Rotational levels of ¹³³Cs²⁴Mg up to J = 80

For the ²Σ⁺ state of ¹³³Cs²⁴Mg, with electron spin ignored, let ρ = r/(4.676 Å) > 0 be the scaled bond length and z = 1 − 1/ρ. At rotational quantum number J, in cm⁻¹,

H_J = 0.03795(−d²/dρ² + J(J + 1)/ρ²) + V, V = 10150z² − 27300z³ − 800z⁴ + 26000z⁵ + 510000z⁶.

The constant B = 0.03795 belongs to the reduced mass 20.318 u. V was fitted to CCSD(T)/def2-TZVPP energies from 4.08 to 5.49 Å (rms error 0.1 cm⁻¹ about its unrounded minimum) and made to keep a single well outside that range; the rounded numbers define H_J.

Bound the lowest eigenvalue E(J) for J ≤ 80, and the rotational constant B₀ = 0.03795⟨1/ρ²⟩ of the J = 0 state. All claims are about this model, not about experiment.

Bounds, including the coefficients of linear ones, the range of B₀'s percentage change and any figure marked "at least", are rounded outwards (lower ones down, upper ones up). Gaps and percentages come from the printed numbers.

By Sturm's theorem V ≥ 5640(z − 0.00141)² − 0.026 for all z < 1. The right side is Kratzer's potential, 5640/ρ² − 11264.1/ρ + 5624.08. Its 1/ρ² term joins the centrifugal one, leaving a Coulomb problem at any J. With g = 5640/0.03795 = 148616.601 and n = ½ + √(g + (J + ½)²),

E(J) ≥ 5640·0.99859²·(1 − g/n²) − 0.026.

At J = 0, n = 386.008561 and E ≥ 14.54; at J = 80, n = 394.323375 and E ≥ 248.61. The curve 5570z² − 0.1, also under V and with its own g = 146772.069, gives a lower bound β on the next level when n is raised by 1.

Trial functions ρ^p exp(−bρ) have rational moments. For J = 0 take p = 511 and b = 508, so that (1022 − k)⟨zᵏ⁺¹⟩ = (6 − 2k)⟨zᵏ⟩ + k⟨zᵏ⁻¹⟩ and ⟨z⟩ = 0.00587, ⟨z²⟩ = 0.0010024, ⟨z³⟩ = 1.35×10⁻⁵, ⟨z⁴⟩ = 2.95×10⁻⁶, ⟨z⁵⟩ = 4.72×10⁻⁸ and ⟨z⁶⟩ = 1.43×10⁻⁸. The kinetic energy is 0.03795·508²/1021 = 9.592 and ⟨V⟩ = 10.175 − 0.368 − 0.002 + 0.001 + 0.007. The sum ε, rounded up below, is an upper bound, and with the variance σ² Temple's lower bound is ε − σ²/(β − ε).

J | Kratzer's bound | p | b | ε | σ² | β | Temple's bound
0 | 14.54 | 511 | 508 | 19.41 | 4.10 | 43.27 | 19.23
20 | 30.33 | 507.8 | 504 | 35.15 | 4.13 | 58.97 | 34.97
40 | 75.69 | 499.2 | 493 | 80.58 | 4.17 | 104.1 | 80.39
60 | 149.19 | 483.1 | 473 | 154.79 | 4.27 | 177.21 | 154.59
80 | 248.61 | 458.4 | 443 | 256.20 | 4.41 | 276.07 | 255.96

At J = 80 the gap between the bounds, relative to the rotational energy 236.8, is 3.2% with Kratzer's curve (200 ms) and 0.10% with Temple's (70 ms, given β). Mixing in the powers ρ^(p−2) to ρ^(p+2) gives [256.1456, 256.1473], or 0.00072% (3 ms, given β, p and b), and with ρ^(p−4) to ρ^(p+4) the gap is 1.8×10⁻⁶% (6 ms). Those nine functions give 19.3699756 ≤ E(0) ≤ 19.3699792, 35.1099977 ≤ E(20) ≤ 35.1100013, 80.5336817 ≤ E(40) ≤ 80.5336856, 154.7432950 ≤ E(60) ≤ 154.7432991 and 256.1470955 ≤ E(80) ≤ 256.1470998.

H_J is linear in λ = J(J + 1), so E is a minimum of linear functions and concave in λ. It lies above the chord from λ = 0 to 6480, and below the line given by the J = 0 trial function, whose ⟨1/ρ²⟩ is 1016²/(1022·1021). For all 81 values of J at once,

19.3699 + 0.0365396λ ≤ E(J) ≤ 19.41 + 0.0375425λ.

At J = 40 (λ = 1640) this reads 79.294844 ≤ E ≤ 80.9797. The chord loses 1.2 there, against 4.8 for Kratzer's curve.

B₀ is the slope at λ = 0, so it lies between the slopes of the chords on either side. The operator is just as well defined for the unphysical λ = ±¼. Thirteen functions give E ≥ 19.360594421 at λ = −¼, E ≤ 19.369978917 at 0 and E ≥ 19.379363385 at ¼, so 0.03753787 ≤ B₀ ≤ 0.03753799. Zero-point motion thus changes the rotational constant of ¹³³Cs²⁴Mg by −1.086% to −1.085%. Dunham's first-order estimate, with ω = 2√(0.03795·10150) and a₁ = −27300/10150 − 2, is B + 3B²(1 + a₁)/ω = 0.03754387, too high by at least 5.8×10⁻⁶.

Concavity also makes the rigid rotor E(0) + B₀λ an upper bound. Its certified excess, beside the usual centrifugal estimate (0.03795²/10150)λ², is:

J | excess | estimate
20 | [0.025879, 0.025938] | 0.025030
40 | [0.39839, 0.39861] | 0.3816
60 | [2.01528, 2.01573] | 1.901
80 | [6.46827, 6.46906] | 5.958

At J = 80 the estimate is too low by at least 0.51.

Gaps and ratios use the printed bounds unless stated. Intermediate decimals and uncertified values are each rounded from full precision.